Building a superpotential for a string-breaking potential for bottom–charm mesons, one function at a time

In the continuum in three dimensions, H = −0.4∇² + V(r), in GeV and GeV⁻¹, for a reduced mass of 1.25, with V(r) = −0.5/r + (1 − e^(−0.2r)). Bound the lowest level E with ℓ = 2 and with ℓ = 4 by factorizing H. Errors are relative to the binding energy below V(∞) = 1.

Bounds are rounded outwards (lower ones down, upper ones up). Errors come from the printed numbers, unless stated otherwise.

For ℓ = 2 and any φ(r), let A = d/dr − 3/r + φ. On reduced radial functions H = 0.4A†A + L, where L = V + 0.4(φ′ + 6φ/r − φ²), so E ≥ inf L (Barta), as A†A ≥ 0. If the solution of Au = 0 has a finite norm and energy, it gives the upper bound ⟨L⟩. Maximizing inf L is a convex problem. Of 27 candidate terms, each step adds the one that does best and can be rounded and proved in interval arithmetic, with near ties going to the shorter formula. A few of the others, picked by rank, are compared with it, using unrounded and uncertified optima. The tables give each step's bounds, L at a few radii, and the time to round and prove the lower bound. Errors are measured from the middle of the node count's interval.

1. Alone, a constant leaves an error of 9.4%. Using 1/(10 + r) instead would make it 1.8 times as large, and using e^(−0.1r) instead would make it 2.1 times as large. With φ = 0.8, L = 1.42/r + 0.744 − e^(−0.2r) ≥ 0.649, tightest at r ≈ 4.0. Here u = r³ exp(−0.8r).
2. Adding r e^(−0.1r) removes 98% of the error. That gain would be 97% as large with r/(100 + r²), 59% with r/√(25 + r²) and under 1% with 1/r. With φ = 0.286 + 0.1749r e^(−0.1r), L = 0.1864/r + 0.9672816 + 0.48972e^(−0.1r) − 0.04701312r e^(−0.1r) − e^(−0.2r) − 0.012236004r²e^(−0.2r) ≥ 0.67841, tightest at r ≈ 2.9 and 5.8. Here u = r³ exp(−0.286r + 17.49e^(−0.1r) + 1.749r e^(−0.1r)).
3. Adding 1/(2 + r) removes 53% of the error. That gain would be 77% as large with e^(−r), 60% with r e^(−0.5r) and under 1% with 1/r. With φ = 0.46 + 0.1408r e^(−0.1r) − 0.503/(2 + r), L = 0.604/r + 0.91536 + 0.39424e^(−0.1r) − 0.0574464r e^(−0.1r) − e^(−0.2r) − 0.007929856r²e^(−0.2r) − 1.2072/(r(2 + r)) + 0.185104/(2 + r) + 0.05665792r e^(−0.1r)/(2 + r) + 0.0999964/(2 + r)² ≥ 0.67877, tightest at r ≈ 2.7 and 5.3.
4. Adding 1/(1 + r) removes 85% of the error. That gain would be 76% as large with r e^(−0.01r²). With φ = 0.89 + 0.0645r e^(−0.1r) − 3.004/(2 + r) + 0.96023/(1 + r), φ′ = 0.00645(10 − r)e^(−0.1r) + 3.004/(2 + r)² − 0.96023/(1 + r)² and L ≥ 0.679046, tightest at r ≈ 2.2, 4.6 and 7.3.
5. Adding r/√(4 + r²) removes 85% of the error. That gain would be 91% as large with r/(1 + r²). With φ = 0.996 + 0.0657r e^(−0.1r) − 2.41/(2 + r) + 0.42983/(1 + r) − 0.114433r/√(4 + r²), φ′ = 0.00657(10 − r)e^(−0.1r) + 2.41/(2 + r)² − 0.42983/(1 + r)² − 0.457732/(4 + r²)^(3/2) and L ≥ 0.6790873, tightest at r ≈ 2.2, 3.9 and 6.8.

A validated node count gives 0.679094397 < E < 0.679094398.
step | lower | error | upper | error | L(1) | L(2.9) | L(4.3) | L(5.9) | L(9) | time
1 | 0.649 | 9.4% | 0.6843 | 1.6% | 1.345 | 0.674 | 0.651 | 0.677 | 0.736 | 9 ms
2 | 0.67841 | 0.21% | 0.6791040 | 0.0030% | 0.7255 | 0.67847 | 0.67879 | 0.67842 | 0.68594 | 40 ms
3 | 0.67877 | 0.10% | 0.6790997 | 0.0017% | 0.68638 | 0.67881 | 0.67888 | 0.67888 | 0.68539 | 90 ms
4 | 0.679046 | 0.015% | 0.67909459 | 0.000060% | 0.6919 | 0.679084 | 0.679049 | 0.679055 | 0.679137 | 0.2 s
5 | 0.6790873 | 0.0022% | 0.6790944044 | 2.2×10⁻⁶% | 0.679297 | 0.6790923 | 0.6790883 | 0.6790926 | 0.679257 | 0.4 s

Refitting without one term multiplies the final unrounded error by 60 (a constant), 1400 (r e^(−0.1r)), 55 (1/(2 + r)), 45 (1/(1 + r)) and 6.9 (r/√(4 + r²)). At step 5 the dual optimum (uncertified), the lowest-energy distribution that these terms can't rule out, puts probabilities 0.0006, 0.1337, 0.6338 and 0.2319 at r ≈ 0.689, 2.15, 4.03 and 6.77. Its ⟨r⟩ ≈ 4.41 and ⟨V⟩ ≈ 0.442 compare with the true 4.41 and 0.442.

For ℓ = 4, L = V + 0.4(φ′ + 10φ/r − φ²).

1. Alone, 1/(20 + r) leaves an error of 19%. Using e^(−0.05r) instead would make it 1.2 times as large, and using 1/√r instead would make it 1.6 times as large. With φ = 19/(20 + r), L = −0.5/r + 1 − e^(−0.2r) + 76/(r(20 + r)) − 152/(20 + r)² ≥ 0.875, tightest at r ≈ 6.7. Here u = r⁵ (20 + r)⁻¹⁹.
2. Adding 1/(10 + r) removes 98% of the error. That gain would be 98% as large with e^(−0.2r). With φ = 77.8/(20 + r) − 37.155/(10 + r), L = −0.5/r + 1 − e^(−0.2r) − 148.62/(r(10 + r)) + 311.2/(r(20 + r)) − 537.33561/(10 + r)² + 2312.5272/((10 + r)(20 + r)) − 2452.256/(20 + r)² ≥ 0.89459, tightest at r ≈ 6.3 and 16. Here u = r⁵ (10 + r)^(37.155) (20 + r)^(−77.8).
3. Adding r e^(−0.05r) removes 97% of the error. That gain would be 99.7% as large with e^(−0.1r). With φ = 86/(20 + r) − 41.6703/(10 + r) − 0.007852r e^(−0.05r), φ′ = −86/(20 + r)² + 41.6703/(10 + r)² + 0.0003926(r − 20)e^(−0.05r) and L ≥ 0.894958, tightest at r ≈ 6.6 and 12.

A validated node count gives 0.894970312 < E < 0.894970314.
step | lower | error | upper | error | L(3) | L(5.6) | L(7.6) | L(10) | time
1 | 0.875 | 19% | 0.9003 | 5.1% | 1.099 | 0.883 | 0.878 | 0.899 | 20 ms
2 | 0.89459 | 0.36% | 0.8949721 | 0.0017% | 0.90296 | 0.89471 | 0.89476 | 0.89504 | 70 ms
3 | 0.894958 | 0.012% | 0.894970324 | 0.000010% | 0.894969 | 0.894968 | 0.894964 | 0.894971 | 0.2 s

At step 3 the dual optimum (uncertified), the lowest-energy distribution that these terms can't rule out, puts probabilities 0.02, 0.74 and 0.24 at r ≈ 2.70, 6.66 and 11.8. Its ⟨r⟩ ≈ 7.81 and ⟨V⟩ ≈ 0.701 compare with the true 7.79 and 0.700.

These factorizations alone put the excitation energy between 0.215863 and 0.215884.